Lower bounds from smaller clusters, for charges (+6, −3, −1, −2) of masses (∞, 10, 1, 1) in a plane

Four point charges move in a continuous plane, with H = Σ pᵢ²/2mᵢ + Σᵢ<ⱼ qᵢqⱼ/rᵢⱼ and ħ = 1. Particles 1 to 4 have charges +6, −3, −1, −2 and masses ∞, 10, 1, 1. E is the bottom of the spectrum. Labels such as 12 name groups of particles. Bound E by splitting H.

Bounds are rounded outwards (lower ones down, upper ones up). Gaps, and percentages of them, come from the printed numbers.

If H is split into pieces, E is at least the sum of their ground energies. An attraction −g/r with kinetic energy νk²/2, where the momentum k is conjugate to the separation, has the ground energy −2g²/ν. An isolated pair has ν = 1/mᵢ + 1/mⱼ:
attracting pairs | g | ν | energy alone
12 | 18 | 0.1 | −6480
13 | 6 | 1 | −72
14 | 12 | 1 | −288

Drop the repulsions (23, 24, 34) and divide each particle's kinetic energy equally among its attractions. Rounded down, the pairs get ν₁₂ = 0.1; ν₁₃ = ν₁₄ = 1, so E ≥ −2[324/0.1 + 36/1 + 144/1] = −6840. Letting each k mix in the other particles' momenta was found to gain under 2%.

A triple can also keep part of a repulsion. Each takes a positive part of the kinetic form, which fixes its three ν (rounded here, with their shares of the isolated values; the rest of each is spent in triples that lack that pair). Its energy is at least inf (hφ)/φ for its Hamiltonian h and any φ > 0 (Barta). Here log φ is a polynomial of 255 terms in compactified distances, and Bernstein expansions verify the infimum. With optimized shares:
123: potential −10.8/r₁₂ − 3.78/r₁₃ + 3/r₂₃, with ν₁₂ = 0.06001 (60%), ν₁₃ = 0.35369 (35%), ν₂₃ = 0.40306 (37%). Its pair 12 alone would have −3887, and the triple is above −3898.9.
124: potential −7.2/r₁₂ − 10.44/r₁₄ + 6/r₂₄, with ν₁₂ = 0.03999 (40%), ν₁₄ = 0.74873 (75%), ν₂₄ = 0.78657 (72%). Its pair 12 alone would have −2593, and the triple is above −2654.2.
134: potential −2.22/r₁₃ − 1.56/r₁₄ + 2/r₃₄, with ν₁₃ = 0.6450 (65%), ν₁₄ = 0.2513 (25%), ν₃₄ = 0.8520 (43%). Its pair 14 alone would have −19.4, and the triple is above −20.2.
So E ≥ −3898.9 − 2654.2 − 20.2 ≥ −6574.

From above, 200 correlated Gaussians give E ≤ −6556, in ball arithmetic. Relative to that energy:
pieces | E ≥ | gap | seconds
pairs, equal shares | −6840 | 4.3% | –
triples | −6574 | 0.27% | 70
Thus −6574 ≤ E ≤ −6556, from the row for triples. Triples close 94% of the gap that pairs leave.

The rest is uncertified. The triples' own trial energies add up to −6552, so all of their gap could come from bounding them, and not from the splitting. With the repulsions dropped, the best triples would give about −6840. In the Gaussian state the repulsion is 19.1 (23), 143 (24) and 10.3 (34), or 61% of the pairs' gap of 284. Each triple's mean in that state exceeds its bound. The last column is the loss, relative to |E|, of the best splitting without that triple and its copies.
triple | mean | excess, over all copies | loss without it
123 | −3890.1 | 8.8 | 0.65%
124 | −2646.6 | 7.6 | 3.3%
134 | −19.6 | 0.6 | under 0.5%

The relaxations' optimal ⟨1/r⟩, beside the Gaussian state's:
pairs | coupling | triples' optimum | Gaussians
12 | −18 | 720 | 720
13 | −6 | 5.5 | 6.37
14 | −12 | 24 | 24.0
23 | +3 | 5.5 | 6.36
24 | +6 | 24 | 23.8
34 | +2 | 4.2 | 5.16